Exactly solvable pieces for the mixed-spin (5/2, 3/2) Heisenberg model on the line graph of the martini lattice, J = (1, 1, 1)

Spins 5/2 (A sites) and 3/2 (B sites) sit on the infinite line graph of the martini lattice (a site on each of its bonds, with two sites joined if those bonds meet). Its 2D cell has six sites (A1 to A3, B1 to B3), and A2(1,−1) is A2 shifted by (1,−1) cells. Each cell's twelve bonds form three symmetry classes:
class 1, J₁ = 1: A1–B1, A1–B2, A2–B1, A2–B3, A3–B2, A3–B3 (making hexagons)
class 2, J₂ = 1: B1–B2, B1–B3, B2–B3 (making triangles)
class 3, J₃ = 1: A1–A2(1,−1), A1–A3(0,−1), A2–A3(−1,0) (making triangles)
H = Σ J Sᵢ·Sⱼ counts each bond once, with ħ = 1. Bound the ground-state energy per site, e.

Decimal bounds are rounded outwards (lower ones down, upper ones up). Gaps and percentages come from the printed numbers.

Let cₖ be the mean of ⟨S·S⟩ over class k. The classes have 1, 1/2 and 1/2 bonds per site, so e = c₁ + (1/2)c₂ + (1/2)c₃. An operator inequality on a small piece, averaged over its symmetry copies, constrains c₁, c₂ and c₃ in any state. Minimizing e under such constraints gives a lower bound. A piece's sites are numbered as listed, and a sum of spins shares its letter with its quantum number.

Single bonds allow −21/4 ≤ c₁ ≤ 15/4 for spins 3/2 and 5/2, −15/4 ≤ c₂ ≤ 9/4 for spins 3/2 and 3/2 and −35/4 ≤ c₃ ≤ 25/4 for spins 5/2 and 5/2, so e ≥ −23/2, with the optimum c = (−21/4, −15/4, −35/4).

Stars.
(a) On the four-arm star {A1, B1, B2, A3(0,−1), A2(1,−1)}, K = S₂+S₃+S₄+S₅ and T = S₁+K give S₁·K = (1/2)T(T+1) − (1/2)K(K+1) − 35/8, with minimum −45/2 at (K, T) = (8, 11/2) (next −20 at (7, 9/2), then −35/2 at (6, 7/2)). Its bonds 1–2, 1–3 (class 1) and 1–4, 1–5 (class 3) give 2c₁ + 2c₃ ≥ −45/2, which the last optimum's −28 violates.
(b) On the four-arm star {B1, B2, B3, A1, A2}, K = S₂+S₃+S₄+S₅ and T = S₁+K give S₁·K = (1/2)T(T+1) − (1/2)K(K+1) − 15/8, with minimum −27/2 at (K, T) = (8, 13/2) (next −12 at (7, 11/2), then −21/2 at (6, 9/2)). Its bonds 1–4, 1–5 (class 1) and 1–2, 1–3 (class 2) give 2c₁ + 2c₂ ≥ −27/2, which the last optimum's −18 violates.
By (a) and (b), e = (1/4)(2c₁ + 2c₃) + (1/4)(2c₁ + 2c₂) ≥ −45/8 − 27/8 = −9, now at c = (−15/4, −3, −15/2).

Simplices.
(c) On the triangle {A1, A3(0,−1), A2(1,−1)}, T = S₁+S₂+S₃ gives S₁·S₂ + S₁·S₃ + S₂·S₃ = (1/2)T(T+1) − 105/8, with minimum −51/4 at T = 1/2 (next −45/4 at 3/2, then −35/4 at 5/2). Its three bonds of class 3 give 3c₃ ≥ −51/4, which the last optimum's −45/2 violates.
(d) On the triangle {B1, B2, A1}, T = S₁+S₂+S₃ gives S₁·S₂ + S₁·S₃ + S₂·S₃ = (1/2)T(T+1) − 65/8, with minimum −31/4 at T = 1/2 (next −25/4 at 3/2, then −15/4 at 5/2). Its bonds 1–3, 2–3 (class 1) and 1–2 (class 2) give 2c₁ + c₂ ≥ −31/4, which the last optimum's −21/2 violates.
By (c) and (d), e = (1/6)(3c₃) + (1/2)(2c₁ + c₂) ≥ −17/8 − 31/8 = −6, now at c = (−3, −7/4, −17/4).

Complete multipartite pieces gain nothing, as c = (−3, −7/4, −17/4) still satisfies the one inequality kept for these pieces: 2c₁ + 2c₂ ≥ −15, from equal weights on the square {B1, B2, B3, A1} (opposite corners first).

Pieces with weighted inner bonds.
(e) On the bow tie {B1, B2, A1, B3, A2}, K = S₂+S₃, L = S₄+S₅, M = K+L and T = S₁+M give 4S₁·M + 3S₄·S₅ + 3S₂·S₃ = 2T(T+1) − 2M(M+1) + (3/2)L(L+1) + (3/2)K(K+1) − 45, with minimum −99/2 at (K, L, M, T) = (1, 1, 2, 1/2), (1, 2, 3, 3/2) and (2, 2, 4, 5/2) (next −93/2 at (1, 3, 4, 5/2) and (2, 3, 5, 7/2)), up to swapping like groups of sites. Its bonds 1–3, 1–5, 2–3, 4–5 (class 1) and 1–2, 1–4 (class 2), counted with their weights, give 14c₁ + 8c₂ ≥ −99/2, which the last optimum's −56 violates.
(f) On the bow tie {A1, B1, B2, A3(0,−1), A2(1,−1)}, K = S₂+S₃, L = S₄+S₅, M = K+L and T = S₁+M give 6S₁·M + 5S₄·S₅ + 5S₂·S₃ = 3T(T+1) − 3M(M+1) + (5/2)L(L+1) + (5/2)K(K+1) − 355/4, with minimum −215/2 at (K, L, M, T) = (2, 2, 4, 3/2), (2, 3, 5, 5/2), (3, 2, 5, 5/2) and (3, 3, 6, 7/2) (next −205/2). Its bonds 1–2, 1–3 (class 1), 2–3 (class 2) and 1–4, 1–5, 4–5 (class 3), counted with their weights, give 12c₁ + 5c₂ + 17c₃ ≥ −215/2, which the last optimum's −117 violates.
The new optimum also rests on a piece of an earlier kind.
(g) On the two-arm star {B1, A1, A2}, K = S₂+S₃ and T = S₁+K give S₁·K = (1/2)T(T+1) − (1/2)K(K+1) − 15/8, with minimum −9 at (K, T) = (5, 7/2) (next −15/2 at (4, 5/2), then −6 at (3, 3/2)). Its two bonds of class 1 give 2c₁ ≥ −9, which the last optimum's −6 satisfies.
By (g), (e) and (f), e = (1/68)(2c₁) + (3/68)(14c₁ + 8c₂) + (1/34)(12c₁ + 5c₂ + 17c₃) ≥ −9/68 − 297/136 − 215/68 = −745/136, now at c = (−9/2, 27/16, −991/272).

Trial states give upper bounds.
Point the spins in a plane, with A1 at 0°, A2 at 0°, A3 at 30°, B1 at 150°, B2 at 210°, B3 at 210°, and turn them by 150° and 270° per cell along the two axes. Then c₁ = (5/2)cos 150° + (5/4)cos 180°, c₂ = (3/4)cos 0° + (3/2)cos 60° and c₃ = (25/4)cos 120°, so e ≤ −4.2275.
Put B1, B2 and B3 down and A1, A2 and A3 up, reversing with each step along the second axis. Then 6 of 6, 0 of 3 and 2 of 3 bonds are antiparallel, so c = (−15/4, 9/4, −25/12) and e ≤ −11/3 < −3.6666.
On each antiparallel bond, with i up and j down, now apply exp(−2iθ SˣᵢSʸⱼ), and write s = sin θ, u = cos θ. These gates commute, and a partner of spin S shortens a site's mean spin by u^(2S). Summing 2S over a site's partners gives m = 16 (A1), 11 (A2, A3) and 10 (B1, B2, B3). With g = uᵐ⁻¹, a gated bond's ⟨S·S⟩ is multiplied by gᵢgⱼ + s(gᵢ + gⱼ), and any other's by u^(2S) for each partner that its ends don't share:
  c₁ = −(5/2)u¹⁹ − (5/4)u²⁴ − (15/4)su⁹ − (5/2)su¹⁰ − (5/4)su¹⁵
  c₂ = (9/4)u¹⁰
  c₃ = (25/12)u¹² − (25/6)u²⁵ − (25/6)su¹⁰ − (25/6)su¹⁵
At s = 0.1, c ≈ (−4.0924, 2.1397, −2.4960) and e ≤ −4.2705.
Or isolate the bond {A1, A3(0,−1)} and the braced square {B1, B3, B2, A2}, repeated in every cell. Rotation-averaged ground states make all other bonds vanish. On {B1, B3, B2, A2}, K = S₃+S₄ and T = S₁+S₂+K give S₁·S₂ + S₁·K + S₂·K = (1/2)T(T+1) − (1/2)K(K+1) − 15/4, with minimum −51/4 at (K, T) = (4, 1). So e ≤ (−35/4 − 51/4)/6 = −43/12 < −3.5833.

Each row keeps the pieces above it, except in the last column. Gaps run from the exact fractions above to the −4.2705 of the gated state, relative to its magnitude.
pieces added | inequalities kept for these pieces (the strongest for each left side) | e ≥ | gap | e ≥ from these and single bonds
single bonds | 6 | −11.5000 | 169% | −11.5000
stars | 9 | −9.0000 | 111% | −9.0000
simplices | 3 | −6.0000 | 40% | −6.0000
complete multipartite pieces | 1 | −6.0000 | 40% | −10.7500
pieces with weighted inner bonds | 109 | −5.4780 | 28% | −5.4780
The last column also rests on:
  11c₁ + 4c₂ ≥ −171/4, from weights 4 (1–2, 1–3, 1–4) and 3 (3–4) on the tailed triangle {B1, A2, B2, A1}
  for complete multipartite pieces, e = (1/2)c₁ + (1/2)c₃ + (1/4)(2c₁ + 2c₂) ≥ −21/8 − 35/8 − 15/4 = −43/4
  for pieces with weighted inner bonds, e = (1/136)(11c₁ + 4c₂) + (11/272)(14c₁ + 8c₂) + (1/34)(12c₁ + 5c₂ + 17c₃) ≥ −171/544 − 1089/544 − 215/68 = −745/136
Of the inequalities kept in all rows together, 113 aren't printed above, as no bound in the table needs them.

So −5.4780 ≤ e ≤ −4.2705. The gated state leaves slack 0.8152 in (g), 9.3240 in (e) and 26.6577 in (f). Multiplied by 1/68, 3/68 and 1/34, that is 1%, 34% and 65% of the gap of 1.2075. With e ≤ −4.2705, single bonds and the lettered inequalities force −4.500 ≤ c₁ ≤ −0.270; −4.250 ≤ c₃ ≤ −1.228.

Varying J₂ alone also uses:
  4c₁ + 9c₂ ≥ −95/4, from weights 5 (3–4) and 2 (1–3, 1–4, 2–3, 2–4) on the braced square {B3, A1, B1, B2}
  6c₁ + 4c₂ ≥ −43/2, from weights 2 (1–2, 1–3, 1–4, 1–5) and 1 (2–3, 4–5) on the bow tie {B1, B2, A1, B3, A2}
  24c₁ + 15c₂ + 34c₃ ≥ −875/4, from weights 15 (4–5), 12 (1–2, 1–3, 1–4, 1–5) and 10 (2–3) on the bow tie {A1, A3(0,−1), A2(1,−1), B1, B2}
The bound is then a broken line:
J₂ | optimal c | e ≥
0 to 5/17 | (−9/2, 9/4, −259/68) | −871/136 + (9/8)J₂
5/17 to 123/119 | (−9/2, 27/16, −991/272) | −3439/544 + (27/32)J₂
123/119 to 59/51 | (−13/4, −1/2, −66/17) | −353/68 − (1/4)J₂
59/51 to 133/102 | (−37/12, −3/4, −267/68) | −2059/408 − (3/8)J₂
133/102 to 2 | (−197/76, −113/76, −5101/1292) | −621/136 − (113/152)J₂